Which operators carry a lower bound: two C–C σ bonds of the molecule CC1CC1=O

The molecule C₄H₆O (SMILES CC1CC1=O, with its heavy atoms numbered from the left). Bond lengths in Å: C2–C3 1.54; C2–C4 1.46. We keep 4 electrons in 4 localized RHF/6-31G orbitals, and freeze the other 34. Filled in the mean field: 1 = σ(C2–C4), 2 = σ(C2–C3). Empty: 3 = σ*(C2–C3), 4 = σ*(C2–C4).

Let a_p and b_p remove an up and a down electron from orbital p, and E_pq = a_p†a_q + b_p†b_q. Then H = Σ h_pq E_pq + ½ Σ (pq|rs) (E_pq E_rs − δ_qr E_ps) is defined by these rounded integrals, with h_pq = h_qp and (pq|rs) = (qp|rs) = (rs|pq). Any others are set to zero. That can drop small repulsion integrals. With that and the rounding, this H is only a model of the active space. Energies are in millihartree.
h11 = −2270, h22 = −2124, h33 = −1355, h44 = −1312, h12 = −246, h13 = −72, h14 = −90, h23 = −139, h24 = −74, h34 = −13
(11|11) = 687, (11|22) = 417, (11|33) = 430, (11|44) = 627, (22|22) = 633, (22|33) = 591, (22|44) = 426, (33|33) = 599, (33|44) = 442, (44|44) = 622
(12|12) = 19, (13|13) = 16, (14|14) = 153, (23|23) = 152, (24|24) = 17, (34|34) = 19
(11|12) = 27, (11|13) = 34, (11|14) = −17, (11|23) = 76, (11|24) = 16, (11|34) = 20, (22|12) = 29, (22|13) = 16, (22|14) = 60, (22|23) = 2, (22|24) = 36, (22|34) = 20, (33|12) = 25, (33|13) = 14, (33|14) = 73, (33|23) = 9, (33|24) = 30, (33|34) = 19, (44|12) = 23, (44|13) = 27, (44|14) = −8, (44|23) = 85, (44|24) = 14, (44|34) = 19
(12|13) = 15, (12|14) = −6, (12|23) = −5, (12|24) = 13, (12|34) = 15, (13|14) = −3, (13|23) = 3, (13|24) = 13, (13|34) = 15, (14|23) = 54, (14|24) = 4, (14|34) = 8, (23|34) = 11, (24|34) = 15

E₀ is the lowest energy of this finite-basis H for N↑ = 2 up and N↓ = 2 down electrons. Write u_p = a_p†a_p and d_p = b_p†b_p for the occupations. ⟨H⟩ is linear in the moments, the expectation values of normal-ordered products, which make up the reduced density matrices (RDMs). As H is real, we can take the state to be real, so that a product and its adjoint have the same moment. We also average every state over exchanging up and down, so that ⟨d1⟩ = ⟨u1⟩ and so on. Minimizing ⟨H⟩ over all values of the moments that meet a chosen set of necessary conditions is a semidefinite program, and gives a lower bound (the variational 2-RDM method, or bootstrap).

The N-representability conditions that we impose are:
- Sum rules: ⟨(N↑ − 2)X⟩ = ⟨(N↓ − 2)X⟩ = 0, where X is 1, a_p†a_q or b_p†b_q.
- The square O†O has ⟨O†O⟩ ≥ 0 for every real combination O of the operators in a chosen basis, so that their moment matrix ⟨A†B⟩ is positive semidefinite. It has a block for each way of changing N↑ and N↓, up to exchanging them: a†a (with b†b and 1), a†b, aa, ba, a†a†, a†b†, a and a†. Complete blocks give the P (pair), Q (hole pair) and G (particle–hole) conditions.

For a cubic operator O, the three-body terms cancel in the anticommutator {O†, O} = O†O + OO†, which we take as its square. So ⟨{O†, O}⟩ ≥ 0 is one more condition on the same moments (Erdahl). Cubic operators in the basis get blocks of their own, with entries ⟨{A†, B}⟩. The blocks are a†aa (with b†ba) and b†aa, which if complete give the T2 condition, and aaa and baa, which give T1.

This H is small enough to diagonalize, so we do that first. To make a trial state, we take the main kets of the exact lowest state, and optimize and round their amplitudes. This trial state, which we don't normalize, gives an upper bound. In its kets, pq creates the singlet pair a_p†b_q† + a_q†b_p†, and pp creates a_p†b_p†.
ψ = 1000|11 22⟩ − 97|11 33⟩ − 80|22 44⟩ − 14|14 23⟩ + 13|12 34⟩ − 10|12 33⟩ + 9|33 44⟩ − 8|11 44⟩ − 8|22 33⟩ + 7|11 34⟩ − 7|12 44⟩ + 7|22 34⟩ + 3|13 22⟩
Its energy is U ≈ −5869.570, and its correlation energy, counted from its first ket, is 32. The orbitals hold 1.98, 1.98, 0.02 and 0.02 electrons. By the gap we mean U minus the lower bound, and by a gain or loss a rise or fall of the lower bound. We also use E₀ to judge our progress and decide when to stop.

With every linear and quadratic operator in the basis the gap is 1.048, and we keep those throughout. We start with all 140 cubic operators as well. The bound is then −5869.588, and the gap is 0.018. The question is which of our operators the bound needs, if we let the gap grow to a limit of about 0.55. Choices are made before rounding, and ties or very near ties are broken arbitrarily. Gains, losses and computed bounds follow from the rounded gaps, so a very small gain or loss shows as zero. Moments, matrix entries, weights and other diagnostics are each rounded from unrounded values, so they can disagree in the last digits, or show as zero when small. Numbers are computed in floating point unless they are called proved. Proved bounds are rounded outwards, and the windows between them come from the printed numbers, as do percentages. By the minimizer we mean the optimal moments, taken near their analytic centre if they aren't unique.

block | operators | gap without it | gap with no other cubic block
a†aa | 88 | 0.063 | 0.018
b†aa | 24 | 0.018 | 0.063
aaa | 4 | 0.018 | 1.048
baa | 24 | 0.018 | 0.063

To make the search smaller, we first try removing each whole block, largest first, and do so unless the total loss would be too great. That removes blocks a†aa, aaa and baa, which leaves a gap of 0.063. We then try removing each operator in turn, and drop b1†a4a1, b1†a3a2, b2†a4a1, b3†a4a2 and b4†a4a2, which add little. That leaves a gap of 0.065. From here we remove one operator at a time. Removing an operator is like adding an infinite ε to its diagonal entry in the moment matrix. As ε grows, the bound falls at the rate Z, the operator's diagonal entry in the certificate's Gram matrix. But Z shrinks as other operators take over, at first over the range r = −Z/(dZ/dε). So Zr is a rough guide to the loss. It is usually too low, and far too low if the others can't take over fully. One extra solve gives Z and r for every operator, from the interior-point solver's Hessian on the central path at a barrier weight of gap/200. The first time, we try every removal by solving again. After that we try the four with the least Zr, five at random, and those that lost least when last tried. We take the one that loses least, and the tables show it with a random sample of the others that we tried.

With 19 operators left, the gap is 0.065. We try 19 removals, and show 7.
operator | Z | r | Zr | loss
b1†a4a3 | 0.20 | 0.041 | 0.008 | 0.012
b2†a3a1 | 54 | 0.00022 | 0.012 | 0.019
b2†a4a2 | 423 | 0.000018 | 0.008 | 0.016
b3†a2a1 | 0.15 | 0.035 | 0.005 | 0.009
b4†a3a1 | 11 | 0.00024 | 0.003 | 0.008
b4†a3a2 | 494 | 0.000007 | 0.003 | 0.007
b4†a4a3 | 235 | 0.000010 | 0.002 | 0.004
We remove b4†a4a3, which takes two electrons from σ*(C2–C3) and σ*(C2–C4) and puts one into σ*(C2–C4). That makes b2†a3a1 matter more: its loss rises from 0.019 to 0.036.

With 18 operators left, the gap is 0.069. We try 10 removals, and show 6.
operator | Z | r | Zr | loss
b1†a2a1 | 485 | 0.000032 | 0.016 | 0.026
b2†a2a1 | 330 | 0.000079 | 0.026 | 0.031
b2†a3a2 | 387 | 0.000026 | 0.010 | 0.036
b3†a3a1 | 82 | 0.000050 | 0.004 | 0.008
b4†a4a1 | 168 | 0.000024 | 0.004 | 0.009
b4†a3a2 | 220 | 0.000014 | 0.003 | 0.011
We remove b3†a3a1, which takes two electrons from σ(C2–C4) and σ*(C2–C3) and puts one into σ*(C2–C3). That makes b2†a3a1 matter more: its loss rises from 0.036 to 0.052.

With 17 operators left, the gap is 0.077. We try 9 removals, and show 5.
operator | Z | r | Zr | loss
b1†a4a3 | 0.16 | 0.11 | 0.018 | 0.025
b3†a4a3 | 332 | 0.000032 | 0.011 | 0.025
b4†a2a1 | 0.10 | 0.082 | 0.008 | 0.012
b4†a4a1 | 220 | 0.000054 | 0.012 | 0.029
b4†a3a2 | 151 | 0.000027 | 0.004 | 0.016
We remove b4†a2a1, which takes two electrons from σ(C2–C4) and σ(C2–C3) and puts one into σ*(C2–C4). That makes b1†a4a2 matter more: its loss rises from 0.020 to 0.079.

With 16 operators left, the gap is 0.089. We try 13 removals, and show 6.
operator | Z | r | Zr | loss
b1†a2a1 | 320 | 0.000045 | 0.014 | 0.036
b1†a4a2 | 80 | 0.0014 | 0.11 | 0.079
b2†a3a1 | 85 | 0.0010 | 0.085 | 0.053
b2†a4a2 | 237 | 0.000087 | 0.021 | 0.030
b4†a3a1 | 10 | 0.00080 | 0.008 | 0.018
b4†a3a2 | 177 | 0.000021 | 0.004 | 0.018
We remove b4†a3a2, which takes two electrons from σ(C2–C3) and σ*(C2–C3) and puts one into σ*(C2–C4). That makes b1†a3a1 matter more: its loss rises from 0.069 to 0.125.
The new minimizer has this moment matrix. For A = b3†a4a3, B = b4†a3a2, C = b4†a4a1 and D = b2†a3a1,
⟨{A†, A}⟩ = ⟨u3⟩ + ⟨u3u4⟩ − ⟨u3d3⟩ − ⟨u3d4⟩ = 0.00041
⟨{A†, B}⟩ = ⟨a2†b3†b4a4⟩ = −0.000099, ⟨{B†, B}⟩ = ⟨u4⟩ + ⟨u2u3⟩ − ⟨u2d4⟩ − ⟨u3d4⟩ = 0.00025
⟨{A†, C}⟩ = −⟨a1†b3†b4a3⟩ = −0.00002, ⟨{B†, C}⟩ = ⟨a1†a4†a3a2⟩ = −0.00032, ⟨{C†, C}⟩ = ⟨u4⟩ + ⟨u1u4⟩ − ⟨u1d4⟩ − ⟨u4d4⟩ = 0.00045
⟨{A†, D}⟩ = ⟨a1†b3†b2a4⟩ = 0.00248, ⟨{B†, D}⟩ = −⟨a1†b4†b2a2⟩ = 0.00005, ⟨{C†, D}⟩ = −⟨a2†b4†b3a4⟩ = 0.00007, ⟨{D†, D}⟩ = ⟨u2⟩ + ⟨u1u3⟩ − ⟨u1d2⟩ − ⟨u2d3⟩ = 0.0157
So O = A + 0.9B + 0.6C − 0.2D has ⟨{O†, O}⟩ = −0.00017, against 0.000085 in ψ.

With 15 operators left, the gap is 0.107. We try 12 removals, and show 7.
operator | Z | r | Zr | loss
b1†a2a1 | 327 | 0.000077 | 0.025 | 0.053
b1†a3a1 | 862 | 0.00029 | 0.25 | 0.125
b1†a4a3 | 0.068 | 0.22 | 0.015 | 0.026
b2†a3a1 | 79 | 0.0013 | 0.10 | 0.099
b2†a4a2 | 190 | 0.000093 | 0.018 | 0.032
b4†a3a1 | 17 | 0.0027 | 0.046 | 0.080
b4†a4a1 | 185 | 0.00015 | 0.028 | 0.035
We remove b1†a4a3, which takes two electrons from σ*(C2–C3) and σ*(C2–C4) and puts one into σ(C2–C4).

With 14 operators left, the gap is 0.133. We try 8 removals, and show 5.
operator | Z | r | Zr | loss
b1†a2a1 | 267 | 0.000074 | 0.020 | 0.082
b1†a4a2 | 88 | 0.0028 | 0.25 | 0.145
b2†a4a2 | 202 | 0.00010 | 0.020 | 0.051
b3†a4a3 | 471 | 0.00019 | 0.089 | 0.064
b4†a4a1 | 72 | 0.00023 | 0.017 | 0.020
We remove b4†a4a1, which takes two electrons from σ(C2–C4) and σ*(C2–C4) and puts one into σ*(C2–C4). That makes b4†a3a1 matter more: its loss rises from 0.100 to 0.133.
The new minimizer has this moment matrix. For A = b2†a2a1 and B = b4†a4a1,
⟨{A†, A}⟩ = ⟨u2⟩ + ⟨u1u2⟩ − ⟨u1d2⟩ − ⟨u2d2⟩ = 0.00035
⟨{A†, B}⟩ = −⟨a2†b4†b2a4⟩ = 0.00050, ⟨{B†, B}⟩ = ⟨u4⟩ + ⟨u1u4⟩ − ⟨u1d4⟩ − ⟨u4d4⟩ = 0.00034
So O = A − B has ⟨{O†, O}⟩ = −0.00031, against 0.00010 in ψ.

With 13 operators left, the gap is 0.153. We try 8 removals, and show 7.
operator | Z | r | Zr | loss
b1†a2a1 | 269 | 0.00012 | 0.032 | 0.101
b2†a2a1 | 214 | 0.00061 | 0.13 | 0.133
b2†a3a2 | 322 | 0.00027 | 0.087 | 0.111
b2†a4a2 | 225 | 0.00011 | 0.025 | 0.059
b3†a2a1 | 0.34 | 0.37 | 0.13 | 0.182
b3†a4a3 | 474 | 0.00030 | 0.14 | 0.109
b4†a3a1 | 24 | 0.0055 | 0.13 | 0.133
We remove b2†a4a2, which takes two electrons from σ(C2–C3) and σ*(C2–C4) and puts one into σ(C2–C3). That makes b1†a3a1 matter more: its loss rises from 0.130 to 0.377.
The new minimizer has ⟨u3d3⟩ = 0.0100 (0.0096 in ψ). For A = b2†a4a2, B = b3†a4a3 and C = b2†a3a1,
⟨{A†, A}⟩ = ⟨u2⟩ + ⟨u2u4⟩ − ⟨u2d2⟩ − ⟨u2d4⟩ = 0.00164
⟨{A†, B}⟩ = −⟨a2†b3†b2a3⟩ = −0.00062, ⟨{B†, B}⟩ = ⟨u3⟩ + ⟨u3u4⟩ − ⟨u3d3⟩ − ⟨u3d4⟩ = 0.00045
⟨{A†, C}⟩ = ⟨a1†a3†a4a2⟩ = −0.00497, ⟨{B†, C}⟩ = ⟨a1†b3†b2a4⟩ = 0.00249, ⟨{C†, C}⟩ = ⟨u2⟩ + ⟨u1u3⟩ − ⟨u1d2⟩ − ⟨u2d3⟩ = 0.0155
So O = A − B + 0.5C has ⟨{O†, O}⟩ = −0.00026, against 0.00012 in ψ.

With 12 operators left, the gap is 0.212. We try 10 removals, and show 8.
operator | Z | r | Zr | loss
b1†a2a1 | 204 | 0.00030 | 0.061 | 0.093
b1†a3a1 | 994 | 0.0020 | 2.0 | 0.377
b1†a4a2 | 105 | 0.016 | 1.7 | 0.369
b2†a2a1 | 257 | 0.00073 | 0.19 | 0.147
b2†a3a1 | 35 | 0.0039 | 0.14 | 0.147
b2†a3a2 | 338 | 0.00035 | 0.12 | 0.106
b3†a2a1 | 0.29 | 0.33 | 0.10 | 0.156
b3†a4a1 | 747 | 0.00024 | 0.18 | 0.146
We remove b1†a2a1, which takes two electrons from σ(C2–C4) and σ(C2–C3) and puts one into σ(C2–C4).
The new minimizer has ⟨d2a1†a2⟩ = 0.0013 (0.0009 in ψ; coefficient 116 in ⟨H⟩, counting every term with this moment) and ⟨d1a1†a2⟩ = 0.00161 (0.00128 in ψ; coefficient 108 in ⟨H⟩). For A = b1†a2a1, B = b2†a2a1 and C = b4†a3a1,
⟨{A†, A}⟩ = ⟨u1⟩ + ⟨u1u2⟩ − ⟨u1d1⟩ − ⟨u1d2⟩ = 0.00038
⟨{A†, B}⟩ = ⟨a1†a2⟩ − ⟨d1a1†a2⟩ − ⟨d2a1†a2⟩ = −0.00030, ⟨{B†, B}⟩ = ⟨u2⟩ + ⟨u1u2⟩ − ⟨u1d2⟩ − ⟨u2d2⟩ = 0.00029
⟨{A†, C}⟩ = −⟨a1†b3†b2a4⟩ = −0.00251, ⟨{B†, C}⟩ = −⟨a2†b3†b2a4⟩ = −0.0001, ⟨{C†, C}⟩ = ⟨u4⟩ + ⟨u1u3⟩ − ⟨u1d4⟩ − ⟨u3d4⟩ = 0.0157
So O = A + 0.6B + 0.2C has ⟨{O†, O}⟩ = −0.00028, against 0.00018 in ψ.

Next we remove b2†a2a1, which leaves a gap of 0.396.

With 10 operators left, the gap is 0.396. We try 8 removals.
operator | Z | r | Zr | loss
b1†a3a1 | 804 | 0.00081 | 0.65 | 0.301
b2†a3a1 | 34 | 0.0034 | 0.12 | 0.154
b2†a4a3 | 0.053 | 0.48 | 0.025 | 0.039
b3†a2a1 | 0.20 | 0.25 | 0.050 | 0.085
b3†a4a1 | 258 | 0.000083 | 0.021 | 0.027
b3†a3a2 | 323 | 0.00013 | 0.042 | 0.096
b3†a4a3 | 682 | 0.00082 | 0.56 | 0.208
b4†a3a1 | 17 | 0.0033 | 0.056 | 0.066
We remove b3†a4a1, which takes two electrons from σ(C2–C4) and σ*(C2–C4) and puts one into σ*(C2–C3). That makes b1†a3a1 matter more: its loss rises from 0.301 to 0.426.
The new minimizer has ⟨a1†a4⟩ = 0.0012 (0.0000 in ψ; coefficient −360 in ⟨H⟩) and ⟨a1†b4†b3a3⟩ = −0.00024 (0.00000 in ψ; coefficient 60 in ⟨H⟩). For A = b3†a4a1, B = b1†a3a1, C = b1†a4a2 and D = b4†a3a1,
⟨{A†, A}⟩ = ⟨u3⟩ + ⟨u1u4⟩ − ⟨u1d3⟩ − ⟨u3d4⟩ = 0.00025
⟨{A†, B}⟩ = −⟨a1†b4†b3a3⟩ = 0.00024, ⟨{B†, B}⟩ = ⟨u1⟩ + ⟨u1u3⟩ − ⟨u1d1⟩ − ⟨u1d3⟩ = 0.00160
⟨{A†, C}⟩ = −⟨a1†b1†b3a2⟩ = 0, ⟨{B†, C}⟩ = ⟨a1†a3†a4a2⟩ = −0.00491, ⟨{C†, C}⟩ = ⟨u1⟩ − ⟨u1d2⟩ − ⟨u1d4⟩ + ⟨u2u4⟩ = 0.0154
⟨{A†, D}⟩ = −⟨a3†b3†b4a4⟩ = −0.00228, ⟨{B†, D}⟩ = ⟨a1†a4⟩ − ⟨d1a1†a4⟩ − ⟨d3a1†a4⟩ = 0.00017, ⟨{C†, D}⟩ = 0, ⟨{D†, D}⟩ = ⟨u4⟩ + ⟨u1u3⟩ − ⟨u1d4⟩ − ⟨u3d4⟩ = 0.0157
So O = A − 0.8B − 0.2C + 0.2D has ⟨{O†, O}⟩ = −0.00040, against 0.00038 in ψ.

With 9 operators left, the gap is 0.423. We try 7 removals.
operator | Z | r | Zr | loss
b1†a3a1 | 908 | 0.0022 | 2.0 | 0.426
b1†a4a2 | 108 | 0.012 | 1.3 | 0.467
b2†a4a3 | 0.013 | 0.79 | 0.010 | 0.021
b3†a2a1 | 0.24 | 0.34 | 0.082 | 0.178
b3†a3a2 | 118 | 0.00054 | 0.064 | 0.085
b3†a4a3 | 798 | 0.0027 | 2.2 | 0.367
b4†a3a1 | 2.9 | 0.0075 | 0.022 | 0.047
We remove b2†a4a3, which takes two electrons from σ*(C2–C3) and σ*(C2–C4) and puts one into σ(C2–C3).

With 8 operators left, the gap is 0.444. We try 7 removals, and show 6.
operator | Z | r | Zr | loss
b1†a4a2 | 108 | 0.011 | 1.2 | 0.467
b2†a3a1 | 36 | 0.0043 | 0.15 | 0.254
b2†a3a2 | 782 | 0.0024 | 1.9 | 0.321
b3†a2a1 | 0.24 | 0.34 | 0.082 | 0.173
b3†a3a2 | 110 | 0.00046 | 0.051 | 0.067
b4†a3a1 | 3.0 | 0.0071 | 0.021 | 0.045
We remove b4†a3a1, which takes two electrons from σ(C2–C4) and σ*(C2–C3) and puts one into σ*(C2–C4).
The new minimizer has ⟨u3d3⟩ = 0.0104 (0.0096 in ψ). For A = b3†a3a2 and B = b4†a3a1,
⟨{A†, A}⟩ = ⟨u3⟩ + ⟨u2u3⟩ − ⟨u2d3⟩ − ⟨u3d3⟩ = 0.00015
⟨{A†, B}⟩ = −⟨a1†b3†b4a2⟩ = 0.00239, ⟨{B†, B}⟩ = ⟨u4⟩ + ⟨u1u3⟩ − ⟨u1d4⟩ − ⟨u3d4⟩ = 0.0157
So O = A − 0.2B has ⟨{O†, O}⟩ = −0.00018, against 0.00011 in ψ.

With 7 operators left, the gap is 0.489. We try 7 removals, and show 6.
operator | Z | r | Zr | loss
b1†a3a1 | 897 | 0.0021 | 1.9 | 0.440
b1†a4a2 | 111 | 0.012 | 1.3 | 0.513
b2†a3a1 | 37 | 0.0043 | 0.16 | 0.270
b3†a2a1 | 0.24 | 0.34 | 0.082 | 0.173
b3†a3a2 | 42 | 0.00043 | 0.018 | 0.032
b3†a4a3 | 805 | 0.0029 | 2.3 | 0.373
We remove b3†a3a2, which takes two electrons from σ(C2–C3) and σ*(C2–C3) and puts one into σ*(C2–C3).
The new minimizer has ⟨a2†a3⟩ = −0.0010 (0.0000 in ψ; coefficient −556 in ⟨H⟩) and ⟨u3d3⟩ = 0.0104 (0.0096 in ψ). For A = b2†a3a2, B = b3†a3a2 and C = b1†a4a2,
⟨{A†, A}⟩ = ⟨u2⟩ + ⟨u2u3⟩ − ⟨u2d2⟩ − ⟨u2d3⟩ = 0.00048
⟨{A†, B}⟩ = ⟨a2†a3⟩ − ⟨d2a2†a3⟩ − ⟨d3a2†a3⟩ = −0.00017, ⟨{B†, B}⟩ = ⟨u3⟩ + ⟨u2u3⟩ − ⟨u2d3⟩ − ⟨u3d3⟩ = 0.00011
⟨{A†, C}⟩ = −⟨a1†b3†b4a2⟩ = 0.00246, ⟨{B†, C}⟩ = −⟨a1†b3†b4a3⟩ = 0.00010, ⟨{C†, C}⟩ = ⟨u1⟩ − ⟨u1d2⟩ − ⟨u1d4⟩ + ⟨u2u4⟩ = 0.0152
So O = A + 0.9B − 0.2C has ⟨{O†, O}⟩ = −0.00015, against 0.00046 in ψ.

Every removal that we try now would take the gap past our limit, so we stop. A check of all the removals shows that the cheapest, of b3†a2a1, would raise it to 0.680. We end with these 6 cubic operators, for which the bound is −5870.091 and the gap is 0.521:
Block b†aa: b1†a3a1, b1†a4a2, b2†a3a1, b2†a3a2, b3†a2a1, b3†a4a3

Losses don't add. Two operators that can stand in for each other lose more together than the sum, and two that need each other lose less. We try all 15 pairs that share an orbital or a block. These are the three that lose most relative to the sum, the two that lose least, and two more at random:
A | B | without A | without B | without both
b1†a3a1 | b1†a4a2 | 0.408 | 0.481 | 0.527
b1†a3a1 | b3†a2a1 | 0.408 | 0.159 | 0.439
b1†a3a1 | b3†a4a3 | 0.408 | 0.348 | 0.424
b2†a3a1 | b2†a3a2 | 0.247 | 0.282 | 0.459
b2†a3a1 | b3†a2a1 | 0.247 | 0.159 | 0.376
b2†a3a2 | b3†a2a1 | 0.282 | 0.159 | 0.317
b2†a3a2 | b3†a4a3 | 0.282 | 0.348 | 0.507

For comparison, a greedy search upwards from no cubic operators picks these, with the gap after each: b3†a4a2 and b4†a4a1 → 0.961; b4†a3a2 → 0.825; b3†a3a1 → 0.714; b2†a2a1 → 0.610; b2†a4a3 → 0.539.

The dual solution is a certificate: it writes ⟨H⟩ as the bound plus nonnegative terms, such as weighted squares. A term's slack is its value in ψ, so the slacks add up to the gap and show where the bound, or ψ, falls short. In a tight certificate, an operator's square can therefore have a large weight only if the operator nearly annihilates ψ. A certificate's split into squares isn't unique, so squares that we quote in different places can come from different splits.

The sum-of-squares certificate for the conditions that we chose, rounded to rational numbers and verified in exact arithmetic, proves E₀ ≥ −5870.092. These are some of its main squares:
weight | operator | slack
851 | a1†b1† + 0.08 a4†b4† + 0.05 a2†b2† + … | 0.02
786 | a2†b2† + 0.1 a3†b3† + 0.06 a1†b2† + 0.06 a2†b1† + … | 0.03
340 | a1†a4 + 0.7 b1†b4 + 0.55 a2†a3 + 0.39 b2†b3 + … | 0.06
902 | b1†a3a1 + 0.32 b1†a4a2 + … | 0.03
816 | b3†a4a3 − 0.2 b2†a3a1 − 0.06 b2†a3a2 + … | 0.01
775 | b2†a3a2 − 0.15 b1†a4a2 + 0.07 b2†a3a1 + … | 0.01
To see why a2†b2† and a3†b3† go together, note that a2†b2†|11 33⟩ = a3†b3†|11 22⟩. These kets have amplitudes −97 and 1000 in ψ, so they cancel in a2†b2† + 0.097 a3†b3†. Its square averages to 0.00016 in ψ, against 0.0095 for a2†b2† alone.
Since b2†a3a1 puts an electron into the nearly full σ(C2–C3), and its adjoint puts an electron into the nearly full σ(C2–C4), both nearly annihilate ψ, and its square averages to only 0.016 there.
Since b1†a4a2 takes an electron from the nearly empty σ*(C2–C4), and its adjoint puts an electron into the nearly full σ(C2–C3), both nearly annihilate ψ, and its square averages to only 0.016 there.

With the trial state, we have proved −5870.092 ≤ E₀ ≤ −5869.569, a window of 0.523, or 1.6% of ψ's correlation energy. Our earlier diagonalization gave E₀ ≈ −5869.585, so the lower bound is off by 0.507 and the upper by 0.016.